Two-electron density-matrix bounds for oxazole (C₃H₃NO) with C1–H1 at 1.3 Å, (10e, 10o)

The model geometry is planar Cs, with these bond lengths in Å: C1–C2 1.36; C1–N 1.37; C2–O 1.35; C3–O 1.34; C3–N 1.29; C1–H1 1.07; C2–H2 1.07; C3–H3 1.07. Angles: N–C1–C2 108°, O–C2–C1 108°, H1–C1–C2 130°, H2–C2–C1 134°, H3–C3–N 126°. From there C1–H1 is set to 1.3 Å, the pieces moving rigidly. H is the Coulomb Hamiltonian of 10 electrons in the 10 natural orbitals of a ¹A′ CASSCF/6-31G solution, with 13 inner orbitals (12 a′, 1 a″) kept full. This finite model is defined by its integrals in double precision, and its lower bounds say nothing about the continuum.

Orbitals (Cs labels; main atomic weights):
1 (a′): σ(C3–H3); H3 1s 32%, C3 2p 30%, C3 2s 14%
2 (a′): σ(C1–C2); C2 2p 29%, C1 2p 24%, C1 2s 13%
3 (a′): σ(C1–H1); H1 1s 44%, C1 2p 41%
4 (a″): π(C1–C2, C1–N); C1 2p 41%, N 2p 35%
5 (a″): π(C1–C2, C3–N); C3 2p 35%, C2 2p 31%, N 2p 22%
6 (a″): π*(C–O, C–N); C3 2p 41%, C2 2p 21%, N 2p 20%
7 (a″): π*(C1–C2, C1–N); C1 2p 42%, C2 2p 25%, N 2p 24%
8 (a′): σ*(C1–H1); H1 1s 53%, C1 2s 22%
9 (a′): σ*(C1–C2); C1 2p 35%, C2 2s 23%, C2 2p 23%
10 (a′): σ*(C3–H3); H3 1s 55%, C3 2s 21%

The determinant Φ with occupations |2222200000⟩ lies at −244.4671 hartree. E is H's lowest singlet eigenvalue, in millihartree (mEh) from there, and −E will be called the correlation energy. How closely does each positivity condition bound E, and what does it forbid?

Energy bounds are rounded outwards (lower ones down, upper ones up). The gaps and percentages that follow come from the printed numbers, and are rounded down where marked ≥.

⟨H⟩ is linear in the one- and two-electron density matrices (the moments), so its minimum under conditions that every state obeys is a lower bound, here certified in interval arithmetic. The minimizing moments are called the optimum. With annihilators a, occupations n = a†a and their total N, ⟨B†B⟩ ≥ 0 for any linear combination B of monomials aa (D), a†a† (Q) or a†a (G). For aaa (T1) or a†aa (T2), the three-electron terms cancel in ⟨B†B + BB†⟩ ≥ 0. The moments are spin-invariant, and obey the sum rules ⟨X(N − 10)⟩ = ⟨XS_z⟩ = 0 for X = 1 or a†a. So the 10 electrons form 15 singlet and 30 triplet pairs, as do the 10 holes. The 1,358 distinct moments fill blocks of these sizes.
operators | A′ | A″
D, Q, spin 0 | 31 | 24
D, Q, spin 1 | 21 | 24
G, spin 0 | 52 | 48
G, spin 1 | 52 | 48
T1, spin 1/2 | 166 | 164
T1, spin 3/2 | 56 | 64
T2, spin 1/2 | 504 | 496
T2, spin 3/2 | 222 | 228

H couples Φ by V = 126 mEh to a function with occupations |2221111000⟩ that lies Δ = 912 above it, so those two alone reach about Δ/2 − √(V² + Δ²/4) = −17. Full CI (9,772 ¹A′ functions) gives a state Ψ with the leading weights |2222200000⟩ 0.890, |2221111000⟩ 0.025, |2222020000⟩ 0.020, |2202200200⟩ 0.014, |2220202000⟩ 0.0081, |2222002000⟩ 0.0052 and occupations 1.982, 1.981, 1.962, 1.938, 1.908, 0.086, 0.069, 0.038, 0.019, 0.018. Ψ proves E ≤ −134.480 and is numerically exact, so a lower bound's gap to that is its own slack. Among cheaper upper bounds, CISD (183 functions) gives −123.8, CISDT (1,035 functions) gives −124.5 and CISDTQ (3,333 functions) gives −134.10.

In the ladder, Pauli caps each spin orbital at one electron. An eigenvalue is the least value of a condition's mean square over B with coefficients of norm 1, and the last column has those below −10⁻⁵ of the next two conditions, at each optimum.
conditions | E ≥ | gap | gap over −E | seconds | eigenvalues
D | −8348 | 8213.52 | 6108% | 2.1 | Q −4.0, G −20
D+Pauli | −5129 | 4994.52 | 3714% | 2.0 | Q −1.0, G −7.3
DQ | −1967 | 1832.52 | 1363% | 2.3 | G −4.0, T1 −0.50
DG | −156.8 | 22.32 | 17% | 2.9 | Q −0.039, T1 −0.039
DQG | −151.23 | 16.75 | 12% | 2.7 | T1 −0.0096, T2 −0.020
DQG+T1 | −138.69 | 4.21 | 3.1% | 6.8 | T2 −0.0047
DQG+T2 | −134.927 | 0.447 | 0.33% | 61 | –
DQG+T1+T2 | −134.927 | 0.447 | 0.33% | 43 | –

D alone lets orbital 1 [σ(C3–H3)] hold 4.83 electrons, and Pauli closes 39% of the D gap.

The D+Pauli optimum violates Q, for example on orbitals 2 [σ(C1–C2)] and 3 [σ(C1–H1)]. For B = a†₂↑a†₃↑, B†B = (1−n₂↑)(1−n₃↑) = 1 − n₂↑ − n₃↑ + n₂↑n₃↑ has the rounded mean 0.000 in Ψ, but −0.825 in that optimum. In all, Q closes 63% of the D+Pauli gap. Imposing this inequality alone gives E ≥ −5075, or 1.7% of the gain from Q. All of Q on these 2 orbitals gives E ≥ −4886, or 7.7% of that gain.

The DQ optimum violates G, for example on orbitals 3 [σ(C1–H1)] and 6 [π*(C–O, C–N)]. For B = a†₃↑a₆↓, B†B = (1−n₃↑)n₆↓ = n₆↓ − n₃↑n₆↓ has the mean 0.001 in Ψ, but −1.346 in that optimum. In all, G closes 99.1% of the DQ gap. Imposing this inequality alone gives E ≥ −1965, or 0.1% of the gain from G. All of G on these 2 orbitals gives E ≥ −1965, or 0.1% of that gain.

The DG optimum violates Q, for example on orbitals 1 [σ(C3–H3)], 5 [π(C1–C2, C3–N)] and 6 [π*(C–O, C–N)]. Take B₁ = a†₆↑a†₆↓, B₂ = a†₅↑a†₅↓ and B₃ = a†₁↑a†₁↓.
rounded mean of | Ψ | DG
B₁†B₁ = (1−n₆↑)(1−n₆↓) = 1 − n₆↑ − n₆↓ + n₆↑n₆↓ | 0.941 | 0.939
B₂†B₂ = (1−n₅↑)(1−n₅↓) = 1 − n₅↑ − n₅↓ + n₅↑n₅↓ | 0.028 | 0.031
B₃†B₃ = (1−n₁↑)(1−n₁↓) = 1 − n₁↑ − n₁↓ + n₁↑n₁↓ | 0.005 | 0.007
B₁†B₂ = a₆↓a₆↑a†₅↑a†₅↓ = a†₅↑a†₅↓a₆↓a₆↑ | −0.142 | −0.170
B₁†B₃ = a₆↓a₆↑a†₁↑a†₁↓ = a†₁↑a†₁↓a₆↓a₆↑ | −0.011 | −0.054
B₂†B₃ = a₅↓a₅↑a†₁↑a†₁↓ = a†₁↑a†₁↓a₅↓a₅↑ | 0.002 | −0.003
For B = B₁ + 4B₂ + 3B₃, the last column gives ⟨B†B⟩ = 0.939 + 16×0.031 + 9×0.007 − 8×0.170 − 6×0.054 − 24×0.003 = −0.258, against 0.280 in Ψ. In all, Q closes 25% of the DG gap. Imposing this 3×3 block alone gains next to nothing. All of Q on these 3 orbitals gains next to nothing.

The DQG optimum violates T1, for example on orbitals 4 [π(C1–C2, C1–N)], 5 [π(C1–C2, C3–N)], 6 [π*(C–O, C–N)] and 7 [π*(C1–C2, C1–N)]. Take B₁ = a₆↑a₄↓a₄↑ and B₂ = a₇↑a₅↑a₄↓ (braces are anticommutators).
rounded mean of | Ψ | DQG
{B₁†, B₁} = n₄↑n₄↓n₆↑ + (1−n₄↑)(1−n₄↓)(1−n₆↑) = 1 − n₄↑ − n₄↓ − n₆↑ + n₄↑n₄↓ + n₄↑n₆↑ + n₄↓n₆↑ | 0.0312 | 0.0377
{B₂†, B₂} = n₄↓n₅↑n₇↑ + (1−n₄↓)(1−n₅↑)(1−n₇↑) | 0.0107 | 0.0003
{B₁†, B₂} = −[n₄↓ + (1−n₄↓)]a†₄↑a†₆↑a₇↑a₅↑ = −a†₄↑a†₆↑a₇↑a₅↑ | −0.0145 | −0.0129
In the last column the cross term's size exceeds the Cauchy–Schwarz limit √(0.0377×0.0003) = 0.0034. For B = B₁ + 2B₂, ⟨B†B + BB†⟩ = 0.0377 + 4×0.0003 − 4×0.0129 = −0.0127, against 0.0160 in Ψ. In all, T1 closes 75% of the DQG gap. Imposing this 2×2 block alone gives E ≥ −151.03, or 1.6% of the gain from T1. All of T1 on these 4 orbitals gives E ≥ −149.77, or 12% of that gain.

The DQG optimum violates T2, for example on orbitals 4 [π(C1–C2, C1–N)], 5 [π(C1–C2, C3–N)], 6 [π*(C–O, C–N)] and 7 [π*(C1–C2, C1–N)]. Take B₁ = a†₇↓a₆↑a₄↑ and B₂ = a†₇↓a₇↑a₅↑.
rounded mean of | Ψ | DQG
{B₁†, B₁} = n₄↑n₆↑(1−n₇↓) + (1−n₄↑)(1−n₆↑)n₇↓ = n₇↓ + n₄↑n₆↑ − n₄↑n₇↓ − n₆↑n₇↓ | 0.0329 | 0.0364
{B₂†, B₂} = n₅↑n₇↑(1−n₇↓) + (1−n₅↑)(1−n₇↑)n₇↓ | 0.0104 | 0.0005
{B₁†, B₂} = [(1−n₇↓) + n₇↓]a†₄↑a†₆↑a₇↑a₅↑ = a†₄↑a†₆↑a₇↑a₅↑ | 0.0145 | 0.0129
In the last column the cross term's size exceeds the Cauchy–Schwarz limit √(0.0364×0.0005) = 0.0043. For B = B₁ − 2B₂, ⟨B†B + BB†⟩ = 0.0364 + 4×0.0005 − 4×0.0129 = −0.0132, against 0.0165 in Ψ. In all, T2 closes 97% of the DQG gap. Imposing this 2×2 block alone gives E ≥ −151.08, or 0.9% of the gain from T2. All of T2 on these 4 orbitals gives E ≥ −149.51, or 11% of that gain.

The DQG+T1 optimum violates T2, for example on orbitals 1 [σ(C3–H3)], 2 [σ(C1–C2)], 9 [σ*(C1–C2)] and 10 [σ*(C3–H3)]. Take B₁ = a†₉↑a₁₀↑a₂↑ and B₂ = a†₉↑a₁₀↑a₁↑.
rounded mean of | Ψ | DQG+T1
{B₁†, B₁} = n₂↑(1−n₉↑)n₁₀↑ + (1−n₂↑)n₉↑(1−n₁₀↑) = n₉↑ − n₂↑n₉↑ + n₂↑n₁₀↑ − n₉↑n₁₀↑ | 0.01286 | 0.01174
{B₂†, B₂} = n₁↑(1−n₉↑)n₁₀↑ + (1−n₁↑)n₉↑(1−n₁₀↑) | 0.00398 | 0.00320
{B₁†, B₂} = [(1−n₉↑)n₁₀↑ − n₉↑(1−n₁₀↑)]a†₂↑a₁↑ = −(n₉↑ − n₁₀↑)a†₂↑a₁↑ | −0.00656 | −0.00623
In the last column the cross term's size exceeds the Cauchy–Schwarz limit √(0.01174×0.00320) = 0.00613. For B = B₁ + 2B₂, ⟨B†B + BB†⟩ = 0.01174 + 4×0.00320 − 4×0.00623 = −0.00038, against 0.00254 in Ψ. In all, T2 closes 89% of the DQG+T1 gap. Imposing this 2×2 block alone gains next to nothing. All of T2 on these 4 orbitals gains next to nothing.

The optima's moments, here and above, are uncertified. In this selection, n with no arrow counts both spins, and S is an orbital's spin.
rounded mean of | Ψ | DQG+T1+T2 | DQG+T1 | DQG | DQ
n₁ | 1.982 | 1.981 | 1.980 | 1.979 | 1.000
n₂ | 1.981 | 1.981 | 1.979 | 1.978 | 1.000
n₃ | 1.962 | 1.962 | 1.959 | 1.957 | 1.000
n₄ | 1.938 | 1.938 | 1.936 | 1.927 | 1.000
n₅ | 1.908 | 1.907 | 1.906 | 1.896 | 1.000
n₆ | 0.086 | 0.086 | 0.088 | 0.101 | 1.000
n₇ | 0.069 | 0.069 | 0.071 | 0.077 | 1.000
n₈ | 0.038 | 0.038 | 0.041 | 0.043 | 1.000
n₉ | 0.019 | 0.019 | 0.019 | 0.022 | 1.000
n₁₀ | 0.018 | 0.018 | 0.019 | 0.021 | 1.000
a†₆↑a†₆↓a₅↓a₅↑ | −0.142 | −0.142 | −0.145 | −0.162 | 0.001
a†₈↑a†₈↓a₃↓a₃↑ | −0.122 | −0.122 | −0.125 | −0.134 | 0.000
a†₇↑a†₇↓a₄↓a₄↑ | −0.093 | −0.093 | −0.095 | −0.118 | 0.001
S₄·S₅ | −0.018 | −0.018 | −0.017 | −0.011 | −0.001
S₆·S₇ | −0.016 | −0.017 | −0.015 | −0.007 | −0.002

So −134.927 ≤ E ≤ −134.480. CISD provably holds at least 123.8/151.23 ≥ 81.8% of the correlation energy by DQG, and 123.8/134.927 ≥ 91.7% by DQG+T1+T2.